A relativistic kinetic energy with a linear-plus-quadratic potential in three dimensions

(a) A particle in three dimensions has H = √(p² + M²) + V with M = 1 and V = 2r² + 2r (ħ = c = 1). Enclose its lowest energy E₀.
(b) Enclose its lowest energy E₀ with angular momentum ℓ = 2. The rest is as in (a).
(c) Enclose its lowest energy E₀ with angular momentum ℓ = 3. The rest is as in (a).

Bounds are rounded outwards (lower ones down, upper ones up), and Kato's constant is rounded down. Gaps and percentages come from the rounded numbers as printed.

(a) As e^(−t|p|) preserves positivity, Barta's |p| ≥ (|p|φ)/φ holds for φ > 0. On the Poisson kernel b(b² + r²)^(−2), and on its integral over b, |p| acts as −∂/∂b. By Cauchy–Schwarz, √(p² + M²) ≥ k|p| + M√(1 − k²) for 0 ≤ k ≤ 1.

Kato's inequality has the constant 2/π > 5/8 here, so |p| ≥ (5/8)/r. With k = 4/5 and U = V + (4/5)((5/8)/r),
  r(U − 75/32) = 2r³ + 2r² − 75r/32 + 1/2 = (r − 3/8)²(2r + 7/2) + 1/128 ≥ 0
so E₀ ≥ 75/32 + 3/5 = 471/160 > 2.94.

φ = (1/4 + r²)^(−1) gives |p| ≥ 1/(1/4 + r²). With k = 12/13 and U = V + (12/13)(1/(1/4 + r²)),
  (4r² + 1)(U − 53/16) = 8r⁴ + 8r³ − 45r²/4 + 2r + 79/208 = r(r − 1/2)²(8r + 16) + (11/4)(r − 4/11)² + 37/2288 ≥ 0
so E₀ ≥ 53/16 + 5/13 = 769/208 > 3.69.

φ = (9/16 + r²)^(−2) gives |p| ≥ (9/4 − 4r²/3)/(9/16 + r²). With k = 12/13 and U = V + (12/13)((9/4 − 4r²/3)/(9/16 + r²)),
  (16r² + 9)(U − 73/20) = 32r⁴ + 32r³ − 3906r²/65 + 18r + 99/260 = r(r − 11/20)²(32r + 336/5) + (1348/325)(r − 3/10)² + 261r/1625 + 243/32500 ≥ 0
so E₀ ≥ 73/20 + 5/13 = 1049/260 > 4.03.

Upper bound. The state ψ = e^(−a²r²/2) has ⟨H⟩ ≤ √(3a²/2 + 1) + 3/a² + 4/(√π·a), by concavity of the root. That is least near a = 2.11, and a = 2 gives E₀ ≤ √7 + 3/4 + 2/√π < 4.53.

So 4.03 ≤ E₀ ≤ 4.53, a gap of 15% of the height above M + min V (3.34). Numerically (uncertified) E₀ ≈ 4.338. On the same scale the lower bounds 2.94, 3.69 and 4.03 miss it by 42%, 19% and 9.2%, and the upper by 5.7%.

(b) Writing ψ = r²Yf(r), with Y a spherical harmonic, makes f a radial function in 7 dimensions, on which |p| acts as it does there. On the Poisson kernel b(b² + r²)^(−4), and on its integral over b, |p| acts as −∂/∂b.

Kato's inequality has the constant 8/π > 5/2 here, so |p| ≥ (5/2)/r. With k = 24/25 and U = V + (24/25)((5/2)/r),
  r(U − 23/4) = 2r³ + 2r² − 23r/4 + 12/5 = 2r(r − 3/4)² + 5(r − 11/16)² + 47/1280 ≥ 0
so E₀ ≥ 23/4 + 7/25 = 603/100 = 6.03.

φ = (4/9 + r²)^(−3) gives |p| ≥ 4/(4/9 + r²). With k = 24/25 and U = V + (24/25)(4/(4/9 + r²)),
  (9r² + 4)(U − 32/5) = 18r⁴ + 18r³ − 248r²/5 + 8r + 224/25 = (r − 4/5)²(18r² + 234r/5 + 344/25) + 8r/125 + 96/625 ≥ 0
so E₀ ≥ 32/5 + 7/25 = 167/25 = 6.68.

φ = (1 + r²)^(−4) gives |p| ≥ (7 − r²)/(1 + r²). With k = 24/25 and U = V + (24/25)((7 − r²)/(1 + r²)),
  (r² + 1)(U − 164/25) = 2r⁴ + 2r³ − 138r²/25 + 2r + 4/25 = r(r − 7/10)²(2r + 24/5) + (11/50)(r − 4/5)² + 12/625 ≥ 0
so E₀ ≥ 164/25 + 7/25 = 171/25 = 6.84.

Upper bound. The state f = e^(−a²r²/2) has ⟨H⟩ ≤ √(7a²/2 + 1) + 7/a² + 32/(5√π·a), by concavity of the root. That is least near a = 2.31, and a = 5/2 gives E₀ ≤ √366/4 + 28/25 + 64/(25√π) < 7.35.

So 6.84 ≤ E₀ ≤ 7.35, a gap of 8.3% of the height above M + min V (6.16). Numerically (uncertified) E₀ ≈ 7.156. On the same scale the lower bounds 6.03, 6.68 and 6.84 miss it by 18%, 7.7% and 5.1%, and the upper by 3.1%.

(c) Writing ψ = r³Yf(r), with Y a spherical harmonic, makes f a radial function in 9 dimensions, on which |p| acts as it does there. On the Poisson kernel b(b² + r²)^(−5), and on its integral over b, |p| acts as −∂/∂b.

Kato's inequality has the constant 9π/8 > 7/2 here, so |p| ≥ (7/2)/r. With k = 24/25 and U = V + (24/25)((7/2)/r),
  r(U − 176/25) = 2r³ + 2r² − 176r/25 + 84/25 = (r − 4/5)²(2r + 26/5) + 4/125 ≥ 0
so E₀ ≥ 176/25 + 7/25 = 183/25 = 7.32.

φ = (25/36 + r²)^(−4) gives |p| ≥ (20/3)/(25/36 + r²). With k = 24/25 and U = V + (24/25)((20/3)/(25/36 + r²)),
  (36r² + 25)(U − 61/8) = 72r⁴ + 72r³ − 449r²/2 + 50r + 1591/40 = (r − 5/6)²(72r² + 192r + 75/2) + 8(r − 125/96)² + 979/5760 ≥ 0
so E₀ ≥ 61/8 + 7/25 = 1581/200 > 7.90.

φ = (1 + r²)^(−5) gives |p| ≥ (9 − r²)/(1 + r²). With k = 24/25 and U = V + (24/25)((9 − r²)/(1 + r²)),
  (r² + 1)(U − 31/4) = 2r⁴ + 2r³ − 671r²/100 + 2r + 89/100 = r(r − 7/8)²(2r + 11/2) + (1107/800)(r − 4/5)² + 49r/16000 + 11/2500 ≥ 0
so E₀ ≥ 31/4 + 7/25 = 803/100 = 8.03.

Upper bound. The state f = e^(−a²r²/2) has ⟨H⟩ ≤ √(9a²/2 + 1) + 9/a² + 256/(35√π·a), by concavity of the root. That is least near a = 2.37, and a = 5/2 gives E₀ ≤ √466/4 + 36/25 + 512/(175√π) < 8.49.

So 8.03 ≤ E₀ ≤ 8.49, a gap of 6.3% of the height above M + min V (7.33). Numerically (uncertified) E₀ ≈ 8.325. On the same scale the lower bounds 7.32, 7.90 and 8.03 miss it by 14%, 5.8% and 4.0%, and the upper by 2.3%.